Proving the ground-state spin of a dimer of edge-sharing t₂g ions with eight electrons as the crystal field varies

The cluster has six orbitals and eight electrons, with model parameters in eV:
- ions A and B: orbitals xz, yz and xy at ε = 0; U = 5, J = 0.8
Each atom has Σ εᵢnᵢ + U Σ nᵢ↑nᵢ↓, plus Kanamori's (U − 5J/2)nᵢnⱼ − 2J Sᵢ·Sⱼ + J(c†ᵢ↑c†ᵢ↓cⱼ↓cⱼ↑ + h.c.) for each pair of its orbitals. The hopping −t Σσ (c†ᵢσ cⱼσ + h.c.) has t = 0.2 for A(xy)–B(xy); t = −0.2 for A(xz)–B(yz) and A(yz)–B(xz).

Let H(λ) be this Hamiltonian with λ eV added to the levels of A(yz) and B(yz). E(S) is the finite model's lowest energy with eight electrons and total spin S. Which spin is lowest at each point of 0 ≤ λ ≤ 2?

Lower bounds are rounded down, intervals where the spin is proved are rounded inwards, and those that contain a crossing outwards. Percentages come from the printed intervals.

Values on a grid prove nothing in between, but each E is a minimum of functions linear in λ, and so is concave. It therefore lies above the chord through any two lower bounds, between their points, and below the straight line ⟨H(λ)⟩ of any one trial state, whose slope is that state's occupation of the raised orbitals. The lower bounds below come from verified Cholesky factorizations (the numbers of multiplets are 105 for S = 0 and 15 for S = 2; 0.2 s in all), and the lines from the lowest state at each point, rounded upwards.

λ | E(0) ≥ | line above E(0) | E(2) ≥ | line above E(2) | other spins ≥
0 | 39.1546 | 39.1547 + 2.3874λ | 39.1398 | 39.1399 + 2.5759λ | 39.1586
0.05 | 39.2572 | 39.157 + 2.0061λ | 39.2559 | 39.1468 + 2.1859λ | 39.2638
0.06 | 39.2773 | 39.1571 + 2.0044λ | 39.2776 | 39.1486 + 2.1526λ | 39.2840
0.1 | 39.3574 | 39.1573 + 2.0015λ | 39.3620 | 39.1544 + 2.0772λ | 39.3643
0.2 | 39.5574 | 39.1575 + 2λ | 39.5664 | 39.1613 + 2.0263λ | 39.5648
1 | 41.1562 | 39.1593 + 1.997λ | 41.1730 | 39.1693 + 2.0039λ | 41.1662
2 | 43.1480 | 39.2155 + 1.9664λ | 43.1758 | 39.1718 + 2.0021λ | 43.1629

The lines above E(0) from λ = 1 and 2 meet at λ ≈ 1.8366, at a height of 42.8270. The nearest rival chord, under the other spins, is at 42.8366 there and clears both ends too, so S = 0 on that whole interval. Between λ = 0 and 0.05, the chord under E(0) minus the line 39.1399 + 2.5759λ above E(2) goes from 0.0147 to −0.011495, which gives S = 2 from 0 up to 0.028. The points were chosen one at a time, each near the middle of a long stretch that was still open. Using every interval's chords and the lines from its two ends, they decide this much:

point added | proved | share of the range left open
0 and 2 | S = 2 on (0, 0.02); S = 0 on (1.6, 2) | 79%
1 | S = 2 on (0, 0.02); S = 0 on (0.54, 2) | 26%
0.2 | S = 2 on (0, 0.02); S = 0 on (0.14, 2) | 6.0%
0.1 | S = 2 on (0, 0.02); S = 0 on (0.08, 2) | 3.0%
0.05 | S = 2 on (0, 0.056); S = 0 on (0.063, 2) | 0.35%
0.06 | S = 2 on (0, 0.0568); S = 0 on (0.0586, 2) | 0.090%

The quintet and the singlet cross somewhere in 0.0568 ≤ λ ≤ 0.0586. At λ = 0.06 their lines' slopes are 2.1526 and 2.0044, so raising λ favours the singlet.